Raising a lower bound a few operators at a time: one C–H σ bond and two unpaired electrons of triplet meta-benzyne

Triplet meta-benzyne (C₆H₄, SMILES [c]1c[c]ccc1, with its heavy atoms numbered from the left). Bond lengths in Å: C2–H7 1.08. We keep 4 electrons in 4 localized ROHF/6-31G orbitals of the triplet, and freeze the other 36. Filled in the mean field: 1 = σ(C2–H7). Half filled: 2 = sp(C1), 3 = sp(C3). Empty: 4 = σ*(C2–H7).

Let a_p and b_p remove an up and a down electron from orbital p, and E_pq = a_p†a_q + b_p†b_q. Then H = Σ h_pq E_pq + ½ Σ (pq|rs) (E_pq E_rs − δ_qr E_ps) is defined by these rounded integrals, with h_pq = h_qp and (pq|rs) = (qp|rs) = (rs|pq). Any others are set to zero. That can drop small repulsion integrals, apart from their mean field, which we add to h. With that and the rounding, this H is only a model of the active space. Energies are in millihartree.
h11 = −1899, h22 = −1174, h33 = −1174, h44 = −985, h12 = 16, h13 = 16, h14 = −83, h23 = −47, h24 = −31, h34 = −31
(11|11) = 677, (11|22) = 269, (11|33) = 269, (11|44) = 641, (22|22) = 604, (22|33) = 193, (22|44) = 266, (33|33) = 604, (33|44) = 266, (44|44) = 654
(12|12) = 8, (13|13) = 8, (14|14) = 157, (23|23) = 2, (24|24) = 6, (34|34) = 6
(11|12) = −39, (11|13) = −39, (11|14) = 12, (11|23) = 8, (11|24) = 18, (11|34) = 18, (22|12) = 27, (22|13) = −3, (22|14) = 34, (22|24) = −28, (22|34) = 5, (33|12) = −3, (33|13) = 27, (33|14) = 34, (33|24) = 5, (33|34) = −28, (44|12) = −36, (44|13) = −36, (44|14) = −4, (44|23) = 7, (44|24) = 21, (44|34) = 21
(12|13) = 4, (12|14) = 10, (12|24) = −3, (12|34) = −2, (13|14) = 10, (13|24) = −2, (13|34) = −3, (14|23) = −2, (14|24) = −16, (14|34) = −16, (24|34) = 2

E₀ is the lowest energy of this finite-basis H for 4 electrons with total spin 1. ⟨H⟩ is linear in the moments γ_pq = ⟨E_pq⟩ and Γ(pq|rs) = ⟨E_pq E_rs⟩ − δ_qr γ_ps, the spin-free one- and two-electron reduced density matrices (RDMs). As H is real, we can take the state to be real, with γ_pq = γ_qp and Γ(pq|rs) = Γ(rs|pq) = Γ(qp|sr). Minimizing ⟨H⟩ over all values of the moments that meet a chosen set of necessary conditions is a semidefinite program, and gives a lower bound (the variational 2-RDM method, or bootstrap).

Our operators are the excitations E_pq, the triplet excitations M_pq = √6 b_p†a_q, the singlet pairs S_pq = b_q a_p + b_p a_q, the triplet pairs T_pq = √6 a_q a_p, the hole pairs S† and T†, and c_p = √2 a_p and c†. The square roots only clear fractions. Averaging a state over all directions of its spin leaves γ and Γ unchanged, so we always do so, for trial states too. Then γ and Γ determine the averages of our operators' products. Normal ordering gives
⟨E_pq†E_rs⟩ = δ_pr γ_qs + Γ(qp|rs)
⟨M_pq†M_rs⟩ = 3δ_pr γ_qs − Γ(qp|rs) − 2Γ(qs|rp)
⟨S_pq†S_rs⟩ = Γ(pr|qs) + Γ(ps|qr)
For holes, add 2δ_pq w_rs + 2δ_rs w_pq − δ_ps w_rq − δ_rq w_ps to each Γ(pq|rs), where w = δ − γ.

The N-representability conditions that we impose are:
- Sum rules, two for the number of electrons and one for the total spin: Σ γ_pp = 4, Σ_r Γ(pq|rr) = 3γ_pq and Σ Γ(pq|qp) = −4.
- Box bounds: 0 ≤ γ_pp ≤ 2, 0 ≤ Γ(pp|qq) ≤ 4, and any other γ is within ±1 and Γ within ±2.
- ⟨A†A⟩ ≥ 0 for each single operator A above.
- The square O†O has ⟨O†O⟩ ≥ 0 for every real combination O of the operators in a chosen basis, so that their moment matrix ⟨A†B⟩ is positive semidefinite. It has a block for each type of operator, and the constant 1 counts as type E. Complete blocks give the P (S, T), Q (S†, T†) and G (E, M) conditions.

This H is small enough to diagonalize, so we do that first. To make a trial state, we take the main kets of the exact lowest state, and optimize and round their amplitudes. This trial state, which we don't normalize, gives an upper bound. In its kets, pq creates the singlet pair a_p†b_q† + a_q†b_p†, pp creates a_p†b_p†, and a lone p creates a_p†.
ψ = 500|11 2 3⟩ − 44|44 2 3⟩ + 6|44 1 2⟩ − 6|44 1 3⟩ − 4|22 3 4⟩ + 4|33 2 4⟩ − 2|12 3 4⟩
Its energy is U ≈ −4232.301, and its correlation energy, counted from its first ket, is 14.3. The orbitals hold 1.98, 1.00, 1.00 and 0.02 electrons. By the gap we mean U minus the lower bound, and by a gain or loss a rise or fall of the lower bound. We also solve with complete blocks beforehand, and use that bound and E₀ to judge our progress and decide when to stop.

We start with the operators that act on a single orbital:
Complete blocks: c, c†
Block E: 1, E11, E22, E33, E44
Block M: M11, M22, M33, M44
Block S: S11, S22, S33, S44
Block S†: S11†, S22†, S33†, S44†
The bound is then −6431.

At each step we look for single operators or small groups that would rule out the current minimizer, and shortlist them, mainly by cheap estimates that use ψ. We try each candidate by solving again, and keep the one that raises the bound most per operator. Those that we show or work through are picked afterwards: the winner, and a sample that favours large gains and violations. Choices are made before rounding, and ties or very near ties are broken arbitrarily. Gains, losses and computed bounds follow from the rounded gaps, so a very small gain or loss shows as zero. Moments, matrix entries, weights and other diagnostics are each rounded from unrounded values, so they can disagree in the last digits, or show as zero when small. Numbers are computed in floating point unless they are called proved. Proved bounds are rounded outwards, and the windows between them come from the printed numbers, as do percentages. By the minimizer we mean the optimal moments, taken near their analytic centre if they aren't unique.

The dual solution is a certificate: it writes ⟨H⟩ as the bound plus nonnegative terms, such as weighted squares. A term's slack is its value in ψ, so the slacks add up to the gap and show where the bound, or ψ, falls short. In a tight certificate, an operator's square can therefore have a large weight only if the operator nearly annihilates ψ. A certificate's split into squares isn't unique, so squares that we quote in different places can come from different splits.

Step 1. The gap is 2199. We try 42 candidates, and show 9.
Terms with most slack, taking at most one from each block: 77(2 − Γ(22|24)) has 153; 77(2 − Γ(33|34)) has 153.
(a) The minimizer has Γ(13|41) = −2 (0.00 in ψ; coefficient 20 in ⟨H⟩, counting every term with this moment), Γ(11|34) = −2 (0.00 in ψ; coefficient 36 in ⟨H⟩), γ11 = 1.98, γ44 = 0.02, Γ(11|11) = 1.98, Γ(33|44) = 0.02 and Γ(34|43) = −0.02. For O = M11 − M34,
⟨O†O⟩ = [3γ11 − 3Γ(11|11)] + [3γ44 − 2Γ(33|44) − Γ(34|43)] + 2[Γ(11|34) + 2Γ(13|41)] = 0.00 + 0.04 − 12.00 = −11.96, against less than 0.1 in ψ.
Adding M34 would constrain Γ(33|34), Γ(34|44), Γ(13|41), Γ(11|34) and Γ(22|34), whose box-bound terms have slack 153 + 43 + 40 + 31 + 21 = 288. It gains 243.
(b) The minimizer has Γ(11|12) = 2 (0.00 in ψ; coefficient −78 in ⟨H⟩), γ12 = 0, γ22 = 1, Γ(11|22) = 1.98 and Γ(12|21) = −1. For O = M11 + M12,
⟨O†O⟩ = [3γ11 − 3Γ(11|11)] + [3γ22 − 2Γ(11|22) − Γ(12|21)] + 2[3γ12 − 3Γ(11|12)] = 0.00 + 0.04 − 12.00 = −11.96, against less than 0.1 in ψ.
Adding M12 would constrain Γ(11|12), Γ(12|22), Γ(12|44), Γ(14|42) and Γ(12|33), whose box-bound terms have slack 135 + 129 + 123 + 64 + 9 = 460. It gains 352.
(c) The minimizer has Γ(12|44) = 2 (0.00 in ψ; coefficient −72 in ⟨H⟩) and Γ(44|44) = 0.02. For O = E12 − E44,
⟨O†O⟩ = [γ22 + Γ(12|21)] + [γ44 + Γ(44|44)] − 2Γ(12|44) = 0.00 + 0.04 − 4.00 = −3.96, against 0.04 in ψ.
Adding E12 would constrain Γ(11|12), Γ(12|22), Γ(12|44) and Γ(12|33), whose box-bound terms have slack 135 + 129 + 123 + 9 = 396. It gains 395.
Gains from other candidates: E13 → 395; E21 → 379; E31 → 379; M13 → 352; M24 → 243; S13† → 323.
We keep E12, which moves an electron from sp(C1) to σ(C2–H7). Since E12 puts an electron into the nearly full σ(C2–H7), it nearly annihilates ψ, and its square averages to only 0.0079 there. The new certificate has E12 in the square of E11 + 0.95 E44 − 0.21 E12 − 2.45 + …, with weight 318.

Step 2. The gap is 1804. We try 41 candidates, and show 10.
Slack in each block or other part of the certificate, leaving out any that rounds to zero: box bounds 1751, S 1, c† 52.
(a) The minimizer has Γ(13|44) = 2 (0.00 in ψ; coefficient −72 in ⟨H⟩), γ33 = 1, γ44 = 0.02, Γ(13|31) = −1 and Γ(44|44) = 0.02. For O = E13 − E44,
⟨O†O⟩ = [γ33 + Γ(13|31)] + [γ44 + Γ(44|44)] − 2Γ(13|44) = 0.00 + 0.04 − 4.00 = −3.96, against 0.04 in ψ.
Adding E13 would constrain Γ(11|13), Γ(13|33), Γ(13|44), Γ(12|31) and Γ(13|22), whose box-bound terms have slack 136 + 128 + 124 + 16 + 8 = 412. It gains 404.
(b) The minimizer has Γ(14|43) = 2 (0.00 in ψ; coefficient −32 in ⟨H⟩) and Γ(11|33) = 1.98. For O = M13 + M44,
⟨O†O⟩ = [3γ33 − 2Γ(11|33) − Γ(13|31)] + [3γ44 − 3Γ(44|44)] − 2[Γ(13|44) + 2Γ(14|43)] = 0.04 + 0.00 − 12.00 = −11.96, against less than 0.1 in ψ.
Adding M13 would constrain Γ(11|13), Γ(13|33), Γ(13|44), Γ(14|43) and Γ(13|22), whose box-bound terms have slack 136 + 128 + 124 + 64 + 8 = 460. It gains 345.
(c) The minimizer has Γ(12|13) = −2 (0.00 in ψ; coefficient 8 in ⟨H⟩), γ11 = 1.98, γ22 = 1.00, Γ(12|21) = −0.97 and Γ(12|44) = −0.01. For O = E31 + 0.8 E12 − 0.8 E44,
⟨O†O⟩ = [γ11 + Γ(13|31)] + 0.64[γ22 + Γ(12|21)] + 0.64[γ44 + Γ(44|44)] + 1.6Γ(12|13) − 1.6Γ(13|44) − 1.28Γ(12|44) = 0.98 + 0.02 + 0.03 − 3.20 − 3.20 + 0.01 = −5.36, against 1.0 in ψ.
Adding E31 would constrain Γ(11|13), Γ(13|33), Γ(13|44), Γ(12|13) and Γ(13|22), whose box-bound terms have slack 136 + 128 + 124 + 16 + 8 = 412. It gains 379.
Gains from other candidates: E14, E24 and E34 → 930; M31 → 292; M34 → 244; S13 → 290; S13† → 324; S13†, S14† and S24† → 953; S14† → 242.
We keep E13, which moves an electron from sp(C3) to σ(C2–H7). Since E13 puts an electron into the nearly full σ(C2–H7), it nearly annihilates ψ, and its square averages to only 0.0079 there. The new certificate has E13 in the square of E11 + 0.92 E44 − 0.51 E13 − 1.17 + …, with weight 70, and its cross terms with E13 supply −72 of the coefficient −78 of Γ(11|13) in ⟨H⟩.

Step 3. The gap is 1400. We try 41 candidates, and show 14.
(a) The minimizer has Γ(33|34) = 2 (0.00 in ψ; coefficient −56 in ⟨H⟩), Γ(33|33) = 0.00, Γ(33|44) = 0.02 and Γ(34|43) = −0.02. For O = S33 − S34,
⟨O†O⟩ = 2Γ(33|33) + [Γ(33|44) + Γ(34|43)] − 4Γ(33|34) = 0.00 + 0.00 − 8.00 = −8.00, against 0.01 in ψ.
Adding S34 would constrain Γ(33|34), Γ(34|44) and Γ(13|14), whose box-bound terms have slack 153 + 43 + 40 = 236. It gains 234.
(b) The minimizer has Γ(12|41) = −2 (0.00 in ψ; coefficient 20 in ⟨H⟩), Γ(11|24) = −2 (0.00 in ψ; coefficient 36 in ⟨H⟩), γ11 = 1.98, γ44 = 0.02, Γ(11|11) = 1.98, Γ(22|44) = 0.02 and Γ(24|42) = −0.02. For O = M11 − M24,
⟨O†O⟩ = [3γ11 − 3Γ(11|11)] + [3γ44 − 2Γ(22|44) − Γ(24|42)] + 2[Γ(11|24) + 2Γ(12|41)] = 0.00 + 0.04 − 12.00 = −11.96, against less than 0.1 in ψ.
Adding M24 would constrain Γ(22|24), Γ(24|44), Γ(12|41), Γ(11|24) and Γ(24|33), whose box-bound terms have slack 153 + 43 + 40 + 31 + 21 = 288. It gains 243.
(c) The minimizer has Γ(14|34) = 2 (0.01 in ψ; coefficient −32 in ⟨H⟩), γ33 = 1, Γ(11|33) = 1.98, Γ(13|31) = −0.98 and Γ(44|44) = 0.02. For O = S13† − 0.6 S44†,
⟨O†O⟩ = [2 − γ11 − γ33 + Γ(11|33) + Γ(13|31)] + 0.36[4 − 4γ44 + 2Γ(44|44)] − 2.4Γ(14|34) = 0.02 + 1.43 − 4.80 = −3.35, against 1.4 in ψ.
Adding S13† would constrain Γ(14|34), whose box-bound term has slack 64. It gains 59.
Gains from other candidates: E14 → 319; E14, E24 and E34 → 990; E14, E24 and E43 → 966; E14 and E34 → 651; E21 → 15; E34 → 268; E41 → 296; M14 → 262; M34 → 243; S12† → 59; S34† → 229.
We keep E14, E24 and E34.

Step 4. The gap is 410. We try 37 candidates, and show 11.
Terms with most slack: 32(2 − Γ(14|24)) has 64; 32(2 − Γ(14|34)) has 64.
(a) The minimizer has Γ(12|13) = −2 (0.00 in ψ; coefficient 8 in ⟨H⟩), γ11 = 1.98, γ22 = 1, γ33 = 1, Γ(11|11) = 1.98, Γ(22|33) = 1.00 and Γ(23|32) = −1. For O = S11† + S23†,
⟨O†O⟩ = [4 − 4γ11 + 2Γ(11|11)] + [2 − γ22 − γ33 + Γ(22|33) + Γ(23|32)] + 4Γ(12|13) = 0.04 + 0.00 − 8.00 = −7.96, against 0.03 in ψ.
Adding S23† would constrain Γ(22|23), Γ(23|33), Γ(12|13) and Γ(24|34), whose box-bound terms have slack 28 + 28 + 16 + 8 = 80. It gains 54.
(b) The minimizer has Γ(12|24) = 2 (0.01 in ψ; coefficient −6 in ⟨H⟩), Γ(12|14) = −2 (−0.01 in ψ; coefficient 20 in ⟨H⟩), γ14 = 0.08, γ44 = 0.02, Γ(12|21) = −0.99, Γ(14|41) = 0.00, Γ(14|42) = 0.01 and Γ(24|42) = −0.01. For O = E21 − 0.9 E24 + 0.8 E14,
⟨O†O⟩ = [γ11 + Γ(12|21)] + 0.81[γ44 + Γ(24|42)] + 0.64[γ44 + Γ(14|41)] − 1.8[γ14 + Γ(12|24)] + 1.6Γ(12|14) − 1.44Γ(14|42) = 0.99 + 0.01 + 0.01 − 3.74 − 3.20 − 0.01 = −5.94, against 1.0 in ψ.
Adding E21 would constrain Γ(12|14), Γ(12|13), Γ(12|24) and Γ(12|34), whose box-bound terms have slack 40 + 16 + 12 + 8 = 76. It gains 75.
Gains from other candidates: E41 → 197; M14 → 24; M32 → 47; S12 → 64; S23 → 86; S12† and S13† → 143; S13† → 59; S24† → 40; S34† → 40.
We keep E41, which moves an electron from σ(C2–H7) to σ*(C2–H7). To see why E14 and E41 go together, note that E14|44 2 3⟩ = E41|11 2 3⟩. These kets have amplitudes −44 and 500 in ψ, so they cancel in E14 + 0.088 E41. Its square averages to 0.00043 in ψ, against 0.016 for E14 alone. The new certificate has E41 in the square of E14 − 0.33 E24 − 0.33 E34 + 0.21 E41 + 0.53 + …, with weight 237, and its cross terms with E41 supply all of the coefficient −32 of Γ(14|34) in ⟨H⟩.

Step 5. The gap is 212.8. We try 37 candidates, and show 11.
Slack by part: box bounds 140, E 12, S† 1, c† 60.
Terms with most slack: the square of c2† + c3† − 0.04 c1† with weight 30 has 60; 14(2 − Γ(22|23)) has 28; 14(2 − Γ(23|33)) has 28.
(a) The minimizer has Γ(12|13) = −2 (0.00 in ψ; coefficient 8 in ⟨H⟩), γ11 = 1.97, γ22 = 1, γ33 = 1, Γ(11|11) = 1.97, Γ(22|33) = 1 and Γ(23|32) = −1. For O = S11† + S23†,
⟨O†O⟩ = [4 − 4γ11 + 2Γ(11|11)] + [2 − γ22 − γ33 + Γ(22|33) + Γ(23|32)] + 4Γ(12|13) = 0.06 + 0.00 − 8.00 = −7.94, against 0.03 in ψ.
Adding S23† would constrain Γ(22|23), Γ(23|33), Γ(12|13) and Γ(24|34), whose box-bound terms have slack 28 + 28 + 16 + 8 = 80. It gains 54.0.
(b) The minimizer has Γ(13|24) = 2 (0.00 in ψ; coefficient −4 in ⟨H⟩), Γ(12|24) = 2 (0.01 in ψ; coefficient −6 in ⟨H⟩), Γ(12|31) = −0.99 (0.00 in ψ; coefficient 8 in ⟨H⟩), γ23 = 1, Γ(12|21) = −0.99, Γ(13|31) = −0.99 and Γ(24|42) = −0.01. For O = E42 − 0.8 E12 − 0.8 E13,
⟨O†O⟩ = [γ22 + Γ(24|42)] + 0.64[γ22 + Γ(12|21)] + 0.64[γ33 + Γ(13|31)] − 1.6Γ(12|24) − 1.6Γ(13|24) + 1.28[γ23 + Γ(12|31)] = 0.99 + 0.01 + 0.01 − 3.20 − 3.20 + 0.01 = −5.38, against 1.0 in ψ.
Adding E42 would constrain Γ(12|24), Γ(13|24) and Γ(24|34), whose box-bound terms have slack 12 + 8 + 8 = 28. It gains 30.5.
(c) The minimizer has Γ(22|23) = 2 (0.00 in ψ; coefficient 0 in ⟨H⟩) and Γ(22|22) = 0. For O = S22 − S23,
⟨O†O⟩ = 2Γ(22|22) + [Γ(22|33) + Γ(23|32)] − 4Γ(22|23) = 0.00 + 0.00 − 8.00 = −8.00, against less than 0.01 in ψ.
Adding S23 would constrain Γ(22|23), Γ(23|33), Γ(12|13) and Γ(24|34), whose box-bound terms have slack 28 + 28 + 16 + 8 = 80. It gains 85.9.
Gains from other candidates: E23 → 128.0; E32 → 128.0; E43 → 30.5; M14 → 21.7; M14, M23 and M32 → 116.5; M14 and M32 → 79.5; M23 → 45.8; M23 and M41 → 63.1.
We keep E23, which moves an electron from sp(C3) to sp(C1).

Step 6. The gap is 84.8. We try 36 candidates, and show 10.
Slack by part: box bounds 64, E 20, S† 1.
Terms with most slack: 8.0(2 + Γ(12|13)) has 16; 6.0(2 − Γ(13|34)) has 12.
(a) The minimizer has Γ(13|24) = 2 (0.00 in ψ; coefficient −4 in ⟨H⟩), Γ(12|24) = 2 (0.01 in ψ; coefficient −6 in ⟨H⟩), γ22 = 1, γ23 = 0.20, γ33 = 1, Γ(12|21) = −1.00, Γ(12|31) = −0.20, Γ(13|31) = −1.00 and Γ(24|42) = −0.02. For O = E42 − 0.8 E12 − 0.8 E13,
⟨O†O⟩ = [γ22 + Γ(24|42)] + 0.64[γ22 + Γ(12|21)] + 0.64[γ33 + Γ(13|31)] − 1.6Γ(12|24) − 1.6Γ(13|24) + 1.28[γ23 + Γ(12|31)] = 0.98 + 0.00 + 0.00 − 3.20 − 3.20 + 0.00 = −5.42, against 1.0 in ψ.
Adding E42 would constrain Γ(12|24), Γ(13|24) and Γ(24|34), whose box-bound terms have slack 12 + 8 + 8 = 28. It gains 29.5.
(b) The minimizer has Γ(12|13) = −2 (0.00 in ψ; coefficient 8 in ⟨H⟩) and Γ(12|24) = 2 (0.01 in ψ; coefficient −6 in ⟨H⟩). For A = E21, B = E13 and C = E24,
⟨A†A⟩ = γ11 + Γ(12|21) = 0.97
⟨A†B⟩ = Γ(12|13) = −2, ⟨B†B⟩ = γ33 + Γ(13|31) = 0.00
⟨A†C⟩ = γ14 + Γ(12|24) = 2.01, ⟨B†C⟩ = Γ(13|42) = −0.01, ⟨C†C⟩ = γ44 + Γ(24|42) = 0.01
So O = A + 0.8B − 0.8C has ⟨O†O⟩ = −5.4, against 1.0 in ψ.
Adding E21 would constrain Γ(12|13), Γ(12|24) and Γ(12|34), whose box-bound terms have slack 16 + 12 + 8 = 36. It gains 36.5.
Gains from other candidates: E31 → 36.5; E32 → 8.0; E43 → 29.5; M12 and M31 → 15.7; M14 → 21.5; M34 and M42 → 7.8; S23 → 31.7; S23† → 31.9.
We keep E21, which moves an electron from σ(C2–H7) to sp(C1).

Step 7. The gap is 48.3. We try 33 candidates, and show 10.
Slack by part: box bounds 28.0, E 19.2, S 0.5, S† 0.6.
(a) The minimizer has Γ(13|34) = 2 (0.00 in ψ; coefficient −6 in ⟨H⟩), γ33 = 1, Γ(13|31) = −1.00 and Γ(34|43) = −0.02. For O = E13 − 0.8 E43,
⟨O†O⟩ = [γ33 + Γ(13|31)] + 0.64[γ33 + Γ(34|43)] − 1.6Γ(13|34) = 0.00 + 0.63 − 3.20 = −2.57, against 0.64 in ψ.
Adding E43 would constrain Γ(13|34) and Γ(24|34), whose box-bound terms have slack 12.0 + 8.0 = 20.0. It gains 21.6.
(b) The minimizer has Γ(13|24) = 2 (0.00 in ψ; coefficient −4 in ⟨H⟩), γ22 = 1 and Γ(24|42) = −0.02. For O = E13 − 0.8 E42,
⟨O†O⟩ = [γ33 + Γ(13|31)] + 0.64[γ22 + Γ(24|42)] − 1.6Γ(13|24) = 0.00 + 0.63 − 3.20 = −2.57, against 0.64 in ψ.
Adding E42 would constrain Γ(13|24) and Γ(24|34), whose box-bound terms have slack 8.0 + 8.0 = 16.0. It gains 17.7.
(c) The minimizer has γ44 = 0.04, Γ(11|44) = 0.00, Γ(14|33) = 0.00, Γ(14|41) = 0.00 and Γ(33|33) = 0. For O = M14 + 0.7 M33,
⟨O†O⟩ = [3γ44 − 2Γ(11|44) − Γ(14|41)] + 0.49[3γ33 − 3Γ(33|33)] − 1.4[2Γ(13|34) + Γ(14|33)] = 0.12 + 1.47 − 5.60 = −4.01, against 1.5 in ψ.
Adding M14 would constrain Γ(13|34), whose box-bound term has slack 12.0. It gains 10.4.
Gains from other candidates: E31 → 20.6; M24 and M43 → 7.4; S23 → 16.1; S23† → 16.1; T12, T13 and T34 → 16.3; T13 and T34 → 9.3; T13† and T34† → 9.1.
We keep E43, which moves an electron from sp(C3) to σ*(C2–H7).

Step 8. The gap is 26.72. We try 30 candidates.
Terms with most slack: 4.0(2 − Γ(13|24)) has 8; the square of E23 − 0.22 E13 − 0.17 E14 − 0.44 + … with weight 150 has 8.
The off-diagonal moments that lower the minimizer's energy most, relative to ψ, are γ23 = 0.22 (0.00 in ψ; coefficient −94 in ⟨H⟩), Γ(14|14) = −0.26 (−0.17 in ψ; coefficient 157 in ⟨H⟩), Γ(13|24) = 2 (0.00 in ψ; coefficient −4 in ⟨H⟩) and Γ(14|24) = 0.17 (0.01 in ψ; coefficient −32 in ⟨H⟩).
As a check, we then solve for each operator not yet in block E, with these gains: E31 → 8.89; E32 → 9.18; E42 → 9.80.
And for each not yet in block M: M12 → 0.69; M13 → 0.00; M14 → 0.00; M21 → 0.00; M23 → 0.00; M24 → 0.00; M31 → 0.01; M32 → 0.00; M34 → 0.22; M41 → 0.00; M42 → 0.00; M43 → 0.00.
And for each not yet in block S: S12 → 1.94; S13 → 0.17; S14 → 0.40; S23 → 9.12; S24 → 0.03; S34 → 0.32.
And for each not yet in block S†: S12† → 1.23; S13† → 0.08; S14† → 0.42; S23† → 9.22; S24† → 0.06; S34† → 0.69.
The best of these is also the best of our candidates. We keep E42, which moves an electron from sp(C1) to σ*(C2–H7).

If a square averages to −v at the minimizer, forcing it up to zero should raise the bound by about kv²/2, where k is its stiffness. A new operator often gains more than that, since it allows other squares too. One extra solve gives the stiffness of every square: 1/k = gᵀ(∇²Φ)⁻¹g, where g is the gradient of that average with respect to the independent moments, and Φ = −μ Σ log det is the interior-point solver's barrier, summed over the blocks and scalar inequalities, at the central path's point with μ = gap/200. These estimates can be a poor guide, so we leave them out at steps where box bounds account for much of the gap, and out of a step's table, or its set of worked examples, if that has an estimate far above the gap.

Step 9. The gap is 16.92. We try 28 candidates, and show 8.
Terms with most slack: the square of E23 − 0.16 E13 + 0.1 E11 − 0.41 + … with weight 144 has 8.7.
(a) The minimizer has γ23 = 0.24 (0.00 in ψ; coefficient −94 in ⟨H⟩), Γ(23|33) = 0.24 (0.00 in ψ; coefficient 0 in ⟨H⟩), γ22 = 1, γ33 = 1.00, Γ(22|22) = 0, Γ(22|23) = 0, Γ(22|33) = 1.00, Γ(23|32) = −0.94 and Γ(33|33) = 0.00. For O = E32 − 0.8 E33 + 0.6 E22,
⟨O†O⟩ = [γ22 + Γ(23|32)] + 0.64[γ33 + Γ(33|33)] + 0.36[γ22 + Γ(22|22)] − 1.6[γ23 + Γ(23|33)] + 1.2Γ(22|23) − 0.96Γ(22|33) = 0.06 + 0.64 + 0.36 − 0.77 + 0.00 − 0.96 = −0.67, against 0.041 in ψ.
Adding E32 would give the enlarged matrix the lowest eigenvalue −0.34, whose eigenvector's square has stiffness 160, which suggests a gain of 9.2. It gains 11.47.
(b) For O = S22† + 0.9 S23†,
⟨O†O⟩ = [4 − 4γ22 + 2Γ(22|22)] + 0.81[2 − γ22 − γ33 + Γ(22|33) + Γ(23|32)] + 1.8[2Γ(22|23) − 2γ23] = 0.00 + 0.05 − 0.86 = −0.81, against 0.001 in ψ.
Adding S23† would give eigenvalue −0.45 and stiffness 180, so we expect 18, except that a gain can't exceed the gap. It gains 11.50.
(c) For O = S33 − 0.9 S23,
⟨O†O⟩ = 2Γ(33|33) + 0.81[Γ(22|33) + Γ(23|32)] − 3.6Γ(23|33) = 0.00 + 0.05 − 0.86 = −0.81, against less than 0.001 in ψ.
Adding S23 would give eigenvalue −0.45 and stiffness 180, so we expect 18, except that a gain can't exceed the gap. It gains 11.31.
Gains from other candidates: E31 → 1.07; M13, M14 and M41 → 0.64; M14, M31 and M41 → 0.80; S12† → 0.09; S13† → 0.11.
We keep S23†, which puts a singlet pair into sp(C1) and sp(C3). The new certificate has S23† in the square of S22† + 0.25 S23† + 0.1 S11† + 0.04 S33† + …, with weight 71, and its cross terms with S23† supply −73 of the coefficient −94 of γ23 in ⟨H⟩.

Step 10. The gap is 5.42. We try 30 candidates, and show 6.
Off the diagonal, the energy is lowered most by Γ(13|14) = −0.25 (−0.01 in ψ; coefficient 20 in ⟨H⟩), Γ(14|14) = −0.196 (−0.175 in ψ; coefficient 157 in ⟨H⟩) and Γ(13|33) = −0.04 (0.00 in ψ; coefficient 54 in ⟨H⟩).
add | lowest eigenvector of the enlarged matrix | eigenvalue −v | eigenvector's square in ψ | k | kv²/2 | gain
E31 | 0.9 E14 + 0.2 E31 − 0.2 E34 + 0.2 E33 + … | −0.063 | 0.053 | 860 | 1.7 | 3.24
M13 | 0.8 M13 − 0.5 M44 + 0.3 M11 − 0.03 M33 + … | −0.010 | 0.020 | 420 | 0.02 | 0.12
M34 | 0.8 M11 + 0.6 M34 + … | −0.036 | 0.0092 | 1300 | 0.84 | 1.96
S23 | 0.7 S44 + 0.7 S23 + 0.07 S11 − 0.03 S33 + … | −0.012 | 0.0009 | 61 | <0.01 | 0.01
S34 | 0.9 S34 + 0.5 S44 + 0.2 S11 + 0.07 S22 | −0.091 | 0.052 | 240 | 1.0 | 1.57
S34† | 0.9 S11† + 0.4 S34† + 0.09 S44† + 0.05 S33† + … | −0.21 | 0.14 | 81 | 1.8 | 2.86
We keep E31, which moves an electron from σ(C2–H7) to sp(C3).

Step 11. The gap is 2.182. We try 28 candidates, and show 8.
Slack by part: E 1.81, M 0.12, S 0.12, S† 0.13.
Off the diagonal, the energy is lowered most by Γ(14|14) = −0.183 (−0.175 in ψ; coefficient 157 in ⟨H⟩), γ24 = 0.016 (0.001 in ψ; coefficient −62 in ⟨H⟩) and Γ(11|12) = 0.011 (0.000 in ψ; coefficient −78 in ⟨H⟩).
add | eigenvector | −v | in ψ | k | kv²/2 | gain
E32 | 0.7 E14 − 0.7 E32 − 0.1 E24 + 0.06 E41 + … | −0.16 | 0.001 | 50 | 0.64 | 0.460
M14, M32, M41 | M14 + 0.2 M44 + 0.1 M32 − 0.09 M41 + … | −0.030 | 0.028 | 480 | 0.22 | 0.596
M24, M31 | 0.9 M24 + 0.3 M11 + 0.1 M31 + 0.04 M44 + … | −0.022 | 0.063 | 210 | 0.051 | 0.096
M34 | 0.8 M44 − 0.5 M34 − 0.4 M11 + … | −0.0078 | 0.0078 | 150 | 0.005 | 0.006
S12 | S44 + 0.09 S11 + 0.07 S22 − 0.06 S12 + … | −0.0034 | 0.0018 | 17000 | 0.10 | 0.189
S13 | S44 − 0.1 S22 + 0.09 S11 − 0.06 S13 + … | −0.0032 | 0.0017 | 18000 | 0.092 | 0.183
S34 | 0.7 S34 + 0.7 S22 + 0.2 S44 + … | −0.057 | 0.0040 | 8.8 | 0.014 | 0.031
S12†, S34† | 0.9 S12† − 0.5 S11† − 0.2 S34† − 0.1 S22† + … | −0.051 | 0.038 | 180 | 0.23 | 0.299
We keep E32, which moves an electron from sp(C1) to sp(C3).

In tables, O combines the new operators, and perhaps some already in the basis, so that its square has a negative average at the minimizer.

Steps 12 to 19, showing only what we keep:
step | gap | add | O | ⟨O†O⟩ | in ψ | gain
12 | 1.722 | S12 | S44 + 0.1 S11 − 0.06 S12 | −0.0028 | 0.0024 | 0.193
13 | 1.529 | S13 | S44 + 0.1 S11 − 0.06 S13 | −0.0023 | 0.0024 | 0.241
14 | 1.288 | M12 | M11 + 0.5 M12 | −0.0060 | 0.010 | 0.079
15 | 1.209 | M14, M41 | M14 − 0.1 M41 + 0.04 M33 + 0.03 M22 | −0.0082 | 0.011 | 0.218
16 | 0.991 | S14 | S14 + 0.9 S22 | −0.013 | 0.0008 | 0.080
17 | 0.911 | M24 | M44 + 0.4 M11 + 0.3 M24 − 0.1 M12 | −0.0021 | 0.0014 | 0.114
18 | 0.797 | M31 | M14 − 0.8 M11 − 0.09 M41 − 0.03 M31 + 0.02 M33 | −0.0021 | 0.0042 | 0.118
19 | 0.679 | M43 | M14 + 0.2 M12 − 0.09 M41 + 0.02 M43 + 0.01 M22 − 0.01 M31 | −0.00039 | 0.0019 | 0.076

With 22 operators added, the bound is −4232.904 and the gap is 0.603. We stop here to keep the program small.

To judge what completing one block would gain, we can add up kv²/2 over the negative eigenvectors that it would have at the last minimizer:
block | lowest eigenvalue | Σ kv²/2 | gain
M | −0.011 | 0.030 | 0.256
S | −0.017 | 0.029 | 0.064
S† | −0.015 | 0.041 | 0.041
T | 0.0001 | 0 | 0.000
T† | 0.0004 | 0 | 0.000
Completing every block, which gives all of P, Q and G, would leave a gap of 0.175. Adding the T1 and T2 conditions as well, ⟨O†O + OO†⟩ ≥ 0 for every cubic O, would leave 0.047.

To see which of the first 18 choices still matter, we take each out of the final basis in turn:
operators | gain when added | loss if removed now
E12 | 395 | 10.30
E13 | 404 | 16.92
E14, E24, E34 | 990 | 28.67
E41 | 197 | 1.038
E23 | 128.0 | 0.447
E21 | 36.5 | 0.298
E43 | 21.6 | 0.294
E42 | 9.80 | 0.173
S23† | 11.50 | 0.169
E31 | 3.24 | 0.374
E32 | 0.460 | 0.611
S12 | 0.193 | 0.139
S13 | 0.241 | 0.114
M12 | 0.079 | 0.225
M14, M41 | 0.218 | 0.505
S14 | 0.080 | 0.134
M24 | 0.114 | 0.182
M31 | 0.118 | 0.119

The sum-of-squares certificate for the conditions that we chose, rounded to rational numbers and verified in exact arithmetic, proves E₀ ≥ −4232.905. These are some of its main squares:
weight | operator | slack
462 | E11 + 0.99 E44 + 0.44 E33 − 2.44 + … | 0.09
321 | E33 + 0.24 E14 + 0.14 E13 − 1 + … | 0.03
209 | E14 + 0.09 E41 − 0.05 E13 − 0.03 E24 + … | 0.01
117 | M14 − 0.5 M11 + 0.11 M12 − 0.1 M44 + … | 0.17
109 | S44 + 0.57 S14 + 0.09 S11 − 0.03 S12 + … | 0.01
2.0 | S33† + 0.95 S22† + 0.86 S11† + 0.51 S23† + … | 0.004
The sum E11 + E44 counts the electrons in σ(C2–H7) and σ*(C2–H7) together, and that number fluctuates much less than its parts: its variance is 0.00041 in ψ, against 0.031 for E11 alone.

With the trial state, we have proved −4232.905 ≤ E₀ ≤ −4232.300, a window of 0.605, or 4.2% of ψ's correlation energy. Our earlier diagonalization gave E₀ ≈ −4232.348, so the lower bound is off by 0.557 and the upper by 0.048.